Lowest level of an octomino with free and hard walls

· A · ·
· B C D
E F G ·
H · · ·

In the union of these 8 unit squares, a particle has the energy ∫|∇ψ|² + ∮αψ², so that ∂ψ/∂n + αψ = 0 on the boundary. Here α = ∞ (hard, ψ = 0) along the right of A, the top of A and the right of G; and α = 0 (free, or Neumann) on every other wall. Bound the lowest eigenvalue λ, in the continuum. Which shared edges matter most to the lower bound?

Bounds are rounded outwards (lower ones down, upper ones up). Gaps and losses come from the printed bounds.

Along a straight run of squares, the energy per unit probability is at least the lowest level of an interval with the same length and end coefficients.

direction | runs | length | α at the ends | level ≥
along x | A | 1 | 0, ∞ | 2.467
along x | BCD | 3 | 0, 0 | 0
along x | EFG | 3 | 0, ∞ | 0.274
along x | H | 1 | 0, 0 | 0
along y | ABF | 3 | 0, ∞ | 0.274
along y | CG, EH | 2 | 0, 0 | 0
along y | D | 1 | 0, 0 | 0

No square's two runs are cheaper than C's, so slicing gives only λ ≥ 0.

From above, try a piecewise bilinear ψ with these corner values:

 ·  0  0  ·  ·
 ·  3  0  2  1
16 10  5  0  1
17 15  6  0  ·
19 19  ·  ·  ·

Summed over A to H, ∫|∇ψ|² = (36 + 316 + 76 + 10 + 166 + 364 + 184 + 64)/6 = 608/3 and ∫ψ² = (36 + 886 + 136 + 40 + 7648 + 3094 + 364 + 11056)/36 = 5815/9. So λ ≤ 1824/5815 ≤ 0.3137.

Hersch's method gives each shared edge its own number p, and adds p∫ψ² over that edge to the energy on one side and −p∫ψ² on the other, which changes nothing in total. Each square then separates into intervals with these Robin coefficients at their ends (α at walls), and λ is at least the lowest square's level. The table gives each interval's two coefficients and its ground state, with rounded constants and coordinates measured within the square, and adds up the exact levels, each rounded down.

square | x ends: ground state | y ends: ground state | level ≥
A | (0, ∞): cos(πx/2) | (−1.65, ∞): sinh(1.49(1−y)) | 2.467 − 2.223 = 0.244
B | (0, 0.01): cos(0.0998x) | (−0.52, 1.65): sin(0.444(1−y) + 0.26) | 0.009 + 0.196 = 0.205
C | (−0.01, −0.23): cosh(0.508x − 0.020) | (0.56, 0): cos(0.685(1−y)) | −0.258 + 0.469 = 0.211
D | (0.23, 0): cos(0.462(1−x)) | (0, 0): 1 | 0.213
E | (0, 0.55): cos(0.680x) | (−0.23, 0): cosh(0.499(1−y)) | 0.462 − 0.249 = 0.213
F | (−0.55, 0.68): sinh(0.484(1−x) + 0.89) | (0, 0.52): cos(0.664y) | −0.235 + 0.441 = 0.206
G | (−0.68, ∞): sin(0.949(1−x)) | (0, −0.56): cosh(0.826y) | 0.900 − 0.682 = 0.218
H | (0, 0): 1 | (0, 0.23): cos(0.462y) | 0.213

Hence λ ≥ 0.205, set by B. Subdividing tightens this. Each row below uses the optimal p on its grid for the lower bound, and Rayleigh–Ritz with piecewise biquadratic functions for the upper one. Graded parts grow as 1:3:5:… from both ends.

parts per side | numbers p | functions | lower | upper | gap/upper | time
1 | 8 | 41 | 0.212 | 0.278 | 24% | 6 ms
2 equal | 48 | 147 | 0.235 | 0.272 | 14% | 10 ms
4 graded | 224 | 551 | 0.252 | 0.266 | 5.3% | 30 ms
8 graded | 960 | 2127 | 0.2586 | 0.2641 | 2.1% | 90 ms
16 graded | 3968 | 8351 | 0.2611 | 0.2633 | 0.84% | 0.4 s

The undivided squares give 0.2125 with optimal p. Here one edge at a time is held at p = 0, a plain Neumann cut, and the others are re-optimized.

edge | size of its best p | λ ≥ | loss
C–D or E–H | 0.23 | 0 | 0.2125
E–F | 0.55 | 0 | 0.2125
A–B | 1.66 | 0.1453 | 0.0672
F–G | 0.68 | 0.1607 | 0.0518
B–F | 0.52 | 0.1654 | 0.0471
C–G | 0.57 | 0.1876 | 0.0249
B–C | 0.02 | 0.2125 | <0.0001